Frustrating spins 1 and 2 on a ring of 6

Sites 1, 2, 3, 6 have spin s = 2; sites 4, 5 have spin s = 1. H = Σ J Sᵢ·Sⱼ over 6 bonds:
J = 4 on 1–6, 2–3, 3–4, 5–6
J = −1 on 4–5
J = x on 1–2
As x rises from 0, bound the first point x* at which the ground state's total spin changes.

Bounds are rounded outwards (lower ones down, upper ones up), and the intercepts and slopes of the states' lines are rounded up. Percentages come from the printed bounds.

Write H = A + xB. For x ≤ 0, Lieb–Mattis applies to the sublattices {1,2,4,5} and {3,6}, of spins 2×2 + 2×1 = 6 and 2×2 = 4, so S = 2. Let E be the lowest energy with S = 2, and F that of the other 10 sectors. Certified diagonalization (<0.1 s) gives, at x = 0:
S | multiplets | energy ≥ | slope ⟨B⟩ ≤
0 | 33 | −63.194 | −3.642
1 | 90 | −63.686 | −1.850
2 | 126 | −64.516 | 1.997
3 | 135 | −56.743 | 2.886
4 | 121 | −48.525 | 2.074
5 | 92 | −36.812 | 3.180
The 5 sectors left out have energy ≥ −24.628.

Split B into solvable pieces:
  S₁·S₂ ≥ −2×(2 + 1) = −6
So B ≥ −6. By Weyl, F ≥ −63.686 − 6x while E's state at x = 0 gives E ≤ −64.515 + 1.997x, so x* ≥ 0.829/7.997 ≥ 0.103.

E and F are concave, so they lie above their chords and below their states' lines ⟨A⟩ + x⟨B⟩. The spin holds while one of E's lines is under F's chords, and has changed once one of F's lines is under E's chords. A coarse scan first finds the spin changed at x = 0.5, so start there.
x = 0.5: E ≥ −63.743 with line −64.25 + 1.017x, and F ≥ −65.083 (S = 0) with line −63.131 − 3.901x.
  −64.515 + 1.997x minus F's chord is −0.829 at 0 and 1.5665 at 0.5, so x* ≥ 0.5×0.829/2.3955 ≥ 0.173.
  S = 1's line from x = 0, −63.685 − 1.85x, minus E's chord is 0.831 at 0 and −0.867 at 0.5, so x* ≤ 0.5×0.831/1.698 ≤ 0.245.
x = 0.2: E ≥ −64.149 with line −64.48 + 1.661x, and F ≥ −64.083 (S = 1) with line −63.659 − 2.117x.
  [0, 0.2] is safe: at worst, at 0.2, −64.147 < −64.083.
  −64.48 + 1.661x minus F's chord is −0.0648 at 0.2 and 1.4335 at 0.5, so x* ≥ 0.2 + 0.3×0.0648/1.4983 ≥ 0.2129.
  −63.659 − 2.117x minus E's chord is 0.0666 at 0.2 and −0.9745 at 0.5, so x* ≤ 0.2 + 0.3×0.0666/1.0411 ≤ 0.2192.
x = 0.222: E ≥ −64.1122 with line −64.4717 + 1.6197x, and F ≥ −64.1298 (S = 1) with line −63.6534 − 2.1454x.
  −64.4717 + 1.6197x minus F's chord is −0.06476 at 0.2 and 0.0176734 at 0.222, so x* ≥ 0.2 + 0.022×0.06476/0.0824334 ≥ 0.2172.
  −63.6534 − 2.1454x minus E's chord is 0.06652 at 0.2 and −0.0174788 at 0.222, so x* ≤ 0.2 + 0.022×0.06652/0.0839988 ≤ 0.2175.

So 0.2172 ≤ x* ≤ 0.2175. The width is 0.14% of the lower end, and Weyl's bound reached 47% of that end. To first order in x, S = 1 would cross at (−63.686 + 64.516)/(1.997 + 1.85) ≈ 0.216. Classical spins start to cant near 0.182. Further diagonalization finds a ground state with S = 1 at x = 0.218; S = 0 at x = 0.5, 1, 1.5, 2, 3, 5 and 10.